5 repelling beads joined by 8 springs

Classical beads a to e move in a plane. Each of the springs ab, ac, ae, bc, be, cd, ce, de has the energy r²/2, and each of the 10 pairs of beads adds −ln r, r being their distance. Springs can cross. Enclose the lowest energy E₀.

Bounds are rounded outwards (lower ones down, upper ones up), the best c down, and energies in other dimensions up. Unless stated otherwise, gaps come from the printed bounds.

For any w > 0, −ln r ≥ m(w) − wr²/2 with m = (1 + ln w)/2, and equality at w = 1/r². Giving each pair a weight w leaves Σ m(w) plus a quadratic form in the positions, with the matrix Ω = L − L(w), where L is the springs' graph Laplacian and L(w) that of the weights. So Ω ⪰ 0 proves E₀ ≥ Σ m(w).

Equal weights. The degrees are 3, 3, 4, 2, 4, and det(λ − L) = λ(λ − 2)(λ − 4)(λ − 5)². Its lowest nonzero root, 2, must cover the eigenvalue 5w of L(w), so w = 0.4 and E₀ ≥ 0.41.

Paths. There are 8, 2 pairs at graph distances D = 1, 2. Try w = c/D². By Cauchy–Schwarz a pair's r² is at most D times the sum of r² along a shortest path, so it loads each spring there by c/D, shared equally among such paths. The loads, divided by c, are
cd de: 1 + 1/2 = 1.5
ac ae bc be: 1 + (1/2)/2 = 1.25
ab ce: 1
Loads up to 1 keep Ω ⪰ 0, so c ≈ 0.6667. The unrounded c gives m ≈ 0.2973, −0.3959 and E₀ ≥ 1.58. Testing Ω directly allows c = 0.7272, for 2.02.

Free weights. E is convex in the Gram matrix of the beads, so its minimum in 4 dimensions is easy to find, and its unrounded distances give the best w, here rounded down.
pairs | D | r | w | m | r in 2D
ab | 1 | 0.941 | 1.12 | 0.5567 | 0.88
ac ae bc be | 1 | 1.142 | 0.766 | 0.3667 | 1.01–1.31
cd de | 1 | 1.263 | 0.626 | 0.2658 | 1.26
ce | 1 | 0.839 | 1.42 | 0.6753 | 0.79
ad bd | 2 | 2.195 | 0.207 | −0.2875 | 2.24
Ω has the diagonal 0.141, 0.141, 0.422, 0.334, 0.422, and exact elimination finds only the positive pivots 0.141, 0.04, 0.002, 0.002. So E₀ ≥ 2.655. Weights of 14 digits (<0.01 s) give 2.664, and with the best of 150 descents in 2D,
2.664 ≤ E₀ ≤ 2.744.

Relative to the spring energy, which the virial theorem fixes at 5, the gap is 47% with equal weights, 23% with paths, 14% with the best c and 1.6% with free weights. The relaxed optimum spans 3 dimensions (numerically), with Σx² = 3.13, 0.443, 0.352 along its principal axes. The trial has Σx² = 3.32, 0.695. Of the gap, from unrounded values, 1.0% is the quadratic form Ω, and the tangents lose 99.0%, led by the rows of ac (86.7%), ab (5.6%) and ce (5.3%). The best energies found in 1D (3.641) and in 3D (2.665) obey the same bound.